Freezing one spin at a time: a lower bound for a 12-site piece of the triangular lattice in the Hubbard model

The sites, with one orbital each, lie on a triangular grid:

 1   2
   3   4   5
         6   7   8   9
              10  11
            12

The 18 nearest-neighbour bonds are 1–2–…–9, 10–11, 1–3, 2–4, 4–6, 5–7, 7–10, 8–10, 8–11, 9–11 and 10–12. The Hamiltonian is H = −Σ tᵢⱼhᵢⱼ + U Σ nᵢ↑nᵢ↓, where hᵢⱼ = Σσ (c†ᵢσ cⱼσ + h.c.) hops along a bond. The hopping tᵢⱼ is −0.5 on 2–3, and −1 on the other bonds, with U = 4.

We bound E₀, the lowest energy of this finite lattice model with 14 electrons, from below using only 12×12 matrices.

Bounds are rounded outwards (lower ones down, upper ones up), unless marked “about”. Gaps and percentages come from the printed numbers.

The one-electron levels are −2.250, −1.834, −1.576, −1, −0.817, −0.569, −0.500, 0.114, 0.776, 1.736, 2.646 and 3.274, so 14 free electrons close a shell below a gap of 0.614. Minimizing the one-body part and the interaction separately gives about −9.09. From above, the best determinant found, which breaks spin symmetry with |n↑ − n↓| up to 0.88, gives −1.876 and a Lanczos vector of spin 0 over 627,264 determinants gives E₀ ≤ −3.159, a correlation energy of 1.283.

Every multiplet has a state with seven electrons of each spin. Write H = H↑ + H↓, where H↑ has the up spins' one-body terms and half of the interaction. The down electrons don't move in H↑ (a Falicov–Kimball model), so its minimum is found by freezing them on seven sites, raising those by 2, and filling the lowest seven levels. H↓ has the same minimum. There are 792 patterns, in 428 symmetry classes, and all were bounded in interval arithmetic in 0.02 s. These are the lowest eight and the highest two. A bond is cut if just one of its ends holds a frozen electron.

frozen on | equivalent patterns | bonds cut | moving electrons there | energy ≥
{1, 4, 7, 8, 9, 10, 12} | 1 | 11 | 2.81 | −2.2066
{1, 4, 7, 9, 10, 11, 12} | 1 | 12 | 2.82 | −2.1923
{1, 4, 5, 7, 10, 11, 12} | 2 | 11 | 2.77 | −2.1881
{1, 4, 7, 8, 10, 11, 12} | 1 | 10 | 2.79 | −2.1843
{1, 4, 5, 7, 9, 10, 12} | 2 | 12 | 2.83 | −2.1786
{1, 2, 4, 7, 10, 11, 12} | 2 | 11 | 2.78 | −2.1433
{1, 4, 5, 7, 9, 10, 11} | 2 | 12 | 2.73 | −2.1377
{1, 4, 5, 7, 8, 11, 12} | 2 | 13 | 2.78 | −2.1310
{1, 2, 3, 8, 9, 11, 12} | 1 | 6 | 3.19 | −1.0570
{1, 2, 3, 5, 6, 7, 10} | 1 | 8 | 2.94 | −1.0397

With {1, 4, 7, 8, 9, 10, 12} frozen, the filled levels are −1.233, −1, −0.873, −0.500, −0.216, 0.475 and 1.141, and the next is 2.052. Before rounding, the filled levels add up to the table's first energy, so E₀ ≥ 2×(−2.2066) = −4.4132. That closes 79% of the distance from −9.09 to the upper bound and leaves 98% of the correlation energy.

Nothing yet makes the frozen and the moving electrons share one density, as the two spins do at Sᶻ = 0 in any multiplet. Adding Σ wᵢ(nᵢ↑ − nᵢ↓) to H↑ and subtracting it from H↓ leaves H unchanged, and keeps the halves mirror images. A moving electron now pays wᵢ and a frozen one −wᵢ. The table gives mean densities per spin and site for the pattern above, each rounded on its own, and tuned values of w, with w₁ = 0.

equivalent sites | frozen | moving | trial state | w
1 | 1 | 0.23 | 0.53 | 0
2, 3 | 0 | 0.85 | 0.50 | 0.09
4 | 1 | 0.31 | 0.58 | −0.01
5, 6 | 0 | 0.82 | 0.66 | 0.06
7 | 1 | 0.38 | 0.60 | 0.01
8 | 1 | 0.59 | 0.66 | 0.04
9 | 1 | 0.42 | 0.59 | 0.07
10 | 1 | 0.54 | 0.57 | −0.02
11 | 0 | 0.85 | 0.64 | 0.07
12 | 1 | 0.34 | 0.53 | 0.02

lowest patterns now | bonds cut | filled levels' sum ≥ | Σw over the pattern | energy ≥
{2, 5, 7, 8, 9, 10, 12} | 9 | −1.7086 | 0.27 | −1.9786
{1, 4, 5, 7, 8, 11, 12} | 13 | −1.7884 | 0.19 | −1.9784
{1, 4, 7, 9, 10, 11, 12} | 12 | −1.8346 | 0.14 | −1.9746
{2, 4, 5, 7, 8, 9, 12} | 11 | −1.6937 | 0.28 | −1.9737
{1, 4, 5, 7, 9, 10, 11} | 12 | −1.7933 | 0.18 | −1.9733
{2, 3, 5, 6, 8, 9, 10} | 14 | −1.5826 | 0.39 | −1.9726

So E₀ ≥ 2×(−1.9786) = −3.9572, and the gap shrinks by 36%, to 62% of the correlation energy. For other U and electron numbers N the same steps give:

U | N | a lowest pattern at w = 0 | bonds cut | E₀ ≥ | with tuned w | E₀ ≤ (determinant)
−4 | 14 | {2, 3, 5, 6, 8, 9, 10} | 14 | −38.018 | −37.543 | −35.448
0.5 | 14 | {1, 4, 7, 9, 10, 11, 12} | 12 | −15.330 | −15.055 | −14.988
2 | 14 | {1, 4, 7, 8, 9, 10, 12} | 11 | −10.364 | −9.789 | −8.733
8 | 14 | {1, 4, 5, 7, 9, 10, 11} | 12 | 5.769 | 6.176 | 9.182
16 | 14 | {2, 4, 5, 7, 10, 11, 12} | 10 | 23.413 | 23.829 | 27.018
4 | 8 | {1, 2, 3, 12} | 3 | −11.911 | −10.928 | −9.119
4 | 10 | {1, 2, 3, 9, 12} | 5 | −12.123 | −10.809 | −8.538
4 | 12 | {1, 4, 7, 9, 10, 12} | 13 | −9.419 | −8.719 | −6.279
4 | 16 | {2, 4, 5, 6, 7, 8, 9, 10} | 7 | 2.219 | 2.478 | 4.136
4 | 18 | {2, 3, 4, 5, 6, 7, 8, 10, 11} | 5 | 9.813 | 10.821 | 11.945
4 | 20 | {2, 3, 4, 5, 6, 7, 8, 9, 10, 11} | 3 | 20.368 | 21.108 | 21.700